Both bounds from the moments of r₁₂: a two-electron ion of nuclear charge 2 in four dimensions

In the 4D continuum, two particles around a fixed centre have, in scaled units of 4 hartrees,
H = p₁²/2 + p₂²/2 − 1/r₁ − 1/r₂ + V, with V = 1/(2r₁₂).
Bound the lowest energy E.

Final and intermediate bounds are rounded outwards (lower ones down, upper ones up), with their terms rounded in the safe direction and Δ down. Gaps come from the printed bounds.

1. The bare state. Without V the ground state is φ = exp(−2r₁/3 − 2r₂/3), at −4/9, and the next level is 32/225 higher. That alone gives E ≥ −0.44445. Convolving the two clouds gives u = r₁₂ the moments ⟨uᵏ⟩ = (3/2)ᵏΓ(2 + k/2)Γ(5 + k/2)/(24Γ(2)), so
⟨1/u⟩ = 35π/384 ≈ 0.2863431, ⟨u⟩ = 2835π/2048 ≈ 4.348836, ⟨u²⟩ = 45/2, ⟨u³⟩ = 1403325π/32768 ≈ 134.5421, ⟨u⁴⟩ = 3645/4, ⟨u⁵⟩ ≈ 6886.874.

2. Lower bounds. For any f(u), write ⟨f⟩φ as fφ plus a part orthogonal to φ. A state's overlap with the first is limited by its ⟨V⟩, and with the second by its excitation energy, through Cauchy–Schwarz. So E ≥ −4/9 + Δ whenever 0 < Δ < 32/225 and ⟨f⟩²/Δ ≥ ⟨f²/V⟩ + Var f/(32/225 − Δ).
f = 1 is Bazley's choice: ⟨1/V⟩ ≤ 8.6977 allows Δ = 0.11497, so E ≥ −0.32948.
f = 1 − 0.03u: f² = 1 − 0.06u + 0.0009u², ⟨f⟩ ≥ 0.86953, ⟨f²/V⟩ ≤ 6.2399 and Var f ≤ 0.003229. As 0.86953²/0.11857 ≥ 6.2399 + 0.003229/(32/225 − 0.11857), E ≥ −0.32588.
f = 1 − 0.04u + 0.0009u²: f² = 1 − 0.08u + 0.0034u² − 0.000072u³ + 0.00000081u⁴, ⟨f⟩ ≥ 0.84629, ⟨f²/V⟩ ≤ 5.8925 and Var f ≤ 0.003427. As 0.84629²/0.11862 ≥ 5.8925 + 0.003427/(32/225 − 0.11862), E ≥ −0.32583.

3. Upper bounds. The trial state g(u)φ lies ⟨g′² + Vg²⟩/⟨g²⟩ above −4/9.
g = 1: E ≤ −4/9 + 0.14318 ≤ −0.30126.
g = 1 + 0.2u: g² = 1 + 0.4u + 0.04u² and g′² = 0.04, so E ≤ −4/9 + (0.04 + 0.43015)/3.6395 ≤ −0.31526.
g = 1 + 0.1u + 0.01u²: g² = 1 + 0.2u + 0.03u² + 0.002u³ + 0.0001u⁴ and g′² = 0.01 + 0.004u + 0.0004u², so E ≤ −4/9 + (0.03640 + 0.33764)/2.9049 ≤ −0.31568.

4. A local energy, for comparison. With ρ² = r₁² + r₂², ψ = φ·e^(0.101ρ) has Hψ/ψ = −4/9 − 0.101²/2 + (101/1500)(r₁ + r₂)/ρ − 0.3535/ρ + V. Since ρ ≤ r₁ + r₂ and r₁₂ ≤ √2·ρ, E ≥ −4/9 − 0.101²/2 + 101/1500 ≥ −0.38222.

Result: −0.32583 ≤ E ≤ −0.31568. Relative to the trial energy's rise above step 1, 0.12877, the gaps are 10.7% (constant f), 7.9% (linear f), 7.9% (quadratic f) and 51.7% (local energy).

Second case. Two particles around a fixed centre have, in scaled units of 9 hartrees,
H = p₁²/2 + p₂²/2 − 1/r₁ − 1/r₂ + V, with V = 1/(3r₁₂).

1. The bare state. Without V the ground state is φ = exp(−2r₁/3 − 2r₂/3), at −4/9, and the next level is 32/225 higher. That alone gives E ≥ −0.44445. Convolving the two clouds gives u = r₁₂ the moments ⟨uᵏ⟩ = (3/2)ᵏΓ(2 + k/2)Γ(5 + k/2)/(24Γ(2)), so
⟨1/u⟩ = 35π/384 ≈ 0.286343, ⟨u⟩ = 2835π/2048 ≈ 4.34884, ⟨u²⟩ = 45/2, ⟨u³⟩ = 1403325π/32768 ≈ 134.542, ⟨u⁴⟩ = 3645/4, ⟨u⁵⟩ ≈ 6886.87.

2. Lower bounds. Now E ≥ −4/9 + Δ whenever 0 < Δ < 32/225 and ⟨f⟩²/Δ ≥ ⟨f²/V⟩ + Var f/(32/225 − Δ).
f = 1 is Bazley's choice: ⟨1/V⟩ ≤ 13.047 allows Δ = 0.07664, so E ≥ −0.36781.
f = 1 − 0.06u: f² = 1 − 0.12u + 0.0036u², ⟨f⟩ ≥ 0.73906, ⟨f²/V⟩ ≤ 6.3996 and Var f ≤ 0.01292. As 0.73906²/0.08255 ≥ 6.3996 + 0.01292/(32/225 − 0.08255), E ≥ −0.36190.
f = 1 − 0.1u + 0.004u²: f² = 1 − 0.2u + 0.018u² − 0.0008u³ + 0.000016u⁴, ⟨f⟩ ≥ 0.65511, ⟨f²/V⟩ ≤ 4.9554 and Var f ≤ 0.01301. As 0.65511²/0.08293 ≥ 4.9554 + 0.01301/(32/225 − 0.08293), E ≥ −0.36152.

3. Upper bounds. The trial state g(u)φ lies ⟨g′² + Vg²⟩/⟨g²⟩ above −4/9.
g = 1: E ≤ −4/9 + 0.095448 ≤ −0.34899.
g = 1 + 0.12u: g² = 1 + 0.24u + 0.0144u² and g′² = 0.0144, so E ≤ −4/9 + (0.0144 + 0.19633)/2.3677 ≤ −0.35544.
A quadratic term would gain less than 0.0002 (uncertified).

4. A local energy, for comparison. With ρ² = r₁² + r₂², ψ = φ·e^(0.0673ρ) has Hψ/ψ = −4/9 − 0.0673²/2 + (673/15000)(r₁ + r₂)/ρ − 0.23555/ρ + V. Since ρ ≤ r₁ + r₂ and r₁₂ ≤ √2·ρ, E ≥ −4/9 − 0.0673²/2 + 673/15000 ≥ −0.40185.

Result: −0.36152 ≤ E ≤ −0.35544. Relative to the trial energy's rise above step 1, 0.08901, the gaps are 13.9% (constant f), 7.3% (linear f), 6.8% (quadratic f) and 52.1% (local energy).

Third case. Two particles around a fixed centre have, in scaled units of 16 hartrees,
H = p₁²/2 + p₂²/2 − 1/r₁ − 1/r₂ + V, with V = 1/(4r₁₂).

1. The bare state. As in the last case.

2. Lower bounds. Now E ≥ −4/9 + Δ whenever 0 < Δ < 32/225 and ⟨f⟩²/Δ ≥ ⟨f²/V⟩ + Var f/(32/225 − Δ).
f = 1 is Bazley's choice: ⟨1/V⟩ ≤ 17.396 allows Δ = 0.05748, so E ≥ −0.38697.
f = 1 − 0.07u: f² = 1 − 0.14u + 0.0049u², ⟨f⟩ ≥ 0.69558, ⟨f²/V⟩ ≤ 7.4324 and Var f ≤ 0.01758. As 0.69558²/0.06320 ≥ 7.4324 + 0.01758/(32/225 − 0.06320), E ≥ −0.38125.
f = 1 − 0.13u + 0.006u²: f² = 1 − 0.26u + 0.0289u² − 0.00156u³ + 0.000036u⁴, ⟨f⟩ ≥ 0.56965, ⟨f²/V⟩ ≤ 4.8540 and Var f ≤ 0.01797. As 0.56965²/0.06383 ≥ 4.8540 + 0.01797/(32/225 − 0.06383), E ≥ −0.38062.

3. Upper bounds. The trial state g(u)φ lies ⟨g′² + Vg²⟩/⟨g²⟩ above −4/9.
g = 1: E ≤ −4/9 + 0.071586 ≤ −0.37285.
g = 1 + 0.08u: g² = 1 + 0.16u + 0.0064u² and g′² = 0.0064, so E ≤ −4/9 + (0.0064 + 0.11855)/1.8398 ≤ −0.37652.
A quadratic term would gain less than 0.0002 (uncertified).

4. A local energy, for comparison. With ρ² = r₁² + r₂², ψ = φ·e^(0.0505ρ) has Hψ/ψ = −4/9 − 0.0505²/2 + (101/3000)(r₁ + r₂)/ρ − 0.17675/ρ + V. Since ρ ≤ r₁ + r₂ and r₁₂ ≤ √2·ρ, E ≥ −4/9 − 0.0505²/2 + 101/3000 ≥ −0.41206.

Result: −0.38062 ≤ E ≤ −0.37652. Relative to the trial energy's rise above step 1, 0.06793, the gaps are 15.4% (constant f), 7.0% (linear f), 6.0% (quadratic f) and 52.3% (local energy).